Ground-state bootstrap of four planar rotors with ferromagnetic coupling

The angles φⱼ have period 2π, and nⱼ = −i ∂/∂φⱼ has no cut-off. H = 2n₁² + n₂² + n₃² + n₄² + V, with
  V = −6 cos φ₁ + 2 cos φ₂ − 4 cos(φ₁ − φ₄) − 4 cos(φ₂ − φ₄) − 4 cos(φ₂ − φ₃).
Bound the ground energy E₀ on both sides.

Bounds are rounded outwards (lower ones down, upper ones up). Gaps and growth factors come from the printed numbers.

The ground state is invariant under (φ₁, φ₂, φ₃, φ₄) → (−φ₁, −φ₂, −φ₃, −φ₄). For an angle θ, write i[H, θ] = 2κm with [θ, m] = i, and V′ = i[m, V]. The stationarity of m sin tθ is the recursion 2κt⟨m cos tθ m⟩ = ⟨V′ sin tθ⟩ − ½κt³⟨cos tθ⟩. For instance, at t = 1:
  θ = φ₁: κ = 2, m = n₁, V′ = 6 sin φ₁ + 4 sin(φ₁ − φ₄)
    ⟨m cos θ m⟩ = 0.75 − 0.25⟨cos φ₁⟩ + 0.5⟨cos φ₄⟩ − 0.75⟨cos 2φ₁⟩ − 0.5⟨cos(2φ₁ − φ₄)⟩
  θ = φ₁ − φ₄: κ = 3, m = (2n₁ − n₄)/3, V′ = (12 sin φ₁ + 12 sin(φ₁ − φ₄) + 4 sin(φ₂ − φ₄))/3
    ⟨m cos θ m⟩ = (12 + 12⟨cos φ₄⟩ − 9⟨cos(φ₁ − φ₄)⟩ + 4⟨cos(φ₁ − φ₂)⟩ − 12⟨cos(2φ₁ − φ₄)⟩ − 12⟨cos(2φ₁ − 2φ₄)⟩ − 4⟨cos(φ₁ + φ₂ − 2φ₄)⟩)/36
  θ = φ₂: κ = 1, m = n₂, V′ = −2 sin φ₂ + 4 sin(φ₂ − φ₄) + 4 sin(φ₂ − φ₃)
    ⟨m cos θ m⟩ = −0.5 − 0.25⟨cos φ₂⟩ + ⟨cos φ₃⟩ + ⟨cos φ₄⟩ + 0.5⟨cos 2φ₂⟩ − ⟨cos(2φ₂ − φ₄)⟩ − ⟨cos(2φ₂ − φ₃)⟩

For a real periodic F, H is the local energy ε = (H exp F)/exp F plus a positive form in the operators ∂ⱼ − ∂ⱼF. Take
  F = 0.8 cos φ₁ − 0.4 cos φ₂ + 0.5 cos(φ₁ − φ₄) + 0.7 cos(φ₂ − φ₄) + 0.8 cos(φ₂ − φ₃)
  ∂₁F = −0.8 sin φ₁ − 0.5 sin(φ₁ − φ₄)
  ∂₂F = 0.4 sin φ₂ − 0.7 sin(φ₂ − φ₄) − 0.8 sin(φ₂ − φ₃)
  ∂₃F = 0.8 sin(φ₂ − φ₃)
  ∂₄F = 0.5 sin(φ₁ − φ₄) + 0.7 sin(φ₂ − φ₄)
  ε = −2.225 − 4.4 cos φ₁ + 1.6 cos φ₂ + 0.32 cos φ₃ − 0.52 cos φ₄ + 0.64 cos 2φ₁ − 2.5 cos(φ₁ − φ₄) − 0.35 cos(φ₁ − φ₂) + 0.08 cos 2φ₂ − 2.6 cos(φ₂ − φ₄) − 2.4 cos(φ₂ − φ₃) − 0.56 cos(φ₃ − φ₄) + 0.8 cos(2φ₁ − φ₄) − 0.28 cos(2φ₂ − φ₄) − 0.32 cos(2φ₂ − φ₃) + 0.375 cos(2φ₁ − 2φ₄) + 0.35 cos(φ₁ + φ₂ − 2φ₄) + 0.49 cos(2φ₂ − 2φ₄) + 0.56 cos(2φ₂ − φ₃ − φ₄) + 0.64 cos(2φ₂ − 2φ₃)
A sum of squares proves ε ≥ −11.1, so E₀ ≥ −11.1.

At level L, an operator O combines products of up to L of V's exponentials, and of up to L − 1 with one nⱼ. Every state has ⟨O†O⟩ ≥ 0, and the ground state is stationary and has ⟨O†[H, O]⟩ ≥ 0 too. The least and greatest ⟨H⟩ that they allow bound E₀, by exactly checked semidefinite duals. The gap is from the lower bound to the best trial energy, relative to the zero-point energy, E₀ − min V ≈ 6.89.

L | operators | lower, from ⟨O†O⟩ alone | lower | upper | gap | seconds
1 | 15 | −10.37 | −10.14 | none | 0.12 | 0.09
2 | 99 | −9.422 | −9.375 | −6.85 | 0.0064 | 100

Trial states give E₀ ≤ −8.65 (a product state) and E₀ ≤ −9.331 (all |nⱼ| ≤ 6). With constraints left out at level 2:

restriction | lower | distance from the best trial energy grows by
no exponential multiplies an nⱼ | −9.53 | ×4.5
no new operator uses φ₁ | −9.45 | ×2.7
no new operator uses φ₂ − φ₄ | −9.45 | ×2.7

The constraints bound other means too. The last two columns are uncertified.

mean of | certified at level 2, with ⟨H⟩ ≤ the trial energy | an optimum of ⟨O†O⟩ ≥ 0 at level 1 | product state
cos(φ₁ − φ₄) | [0.580, 0.673] | 0.62 | 0.55
cos(φ₂ − φ₃) | [0.727, 0.762] | 0.76 | 0.69

The harmonic approximation min V + ½Σω, with min V ≈ −16.220 and ω ≈ 0.84, 3.07, 4.69, 6.37, gives −8.735, which is provably too high.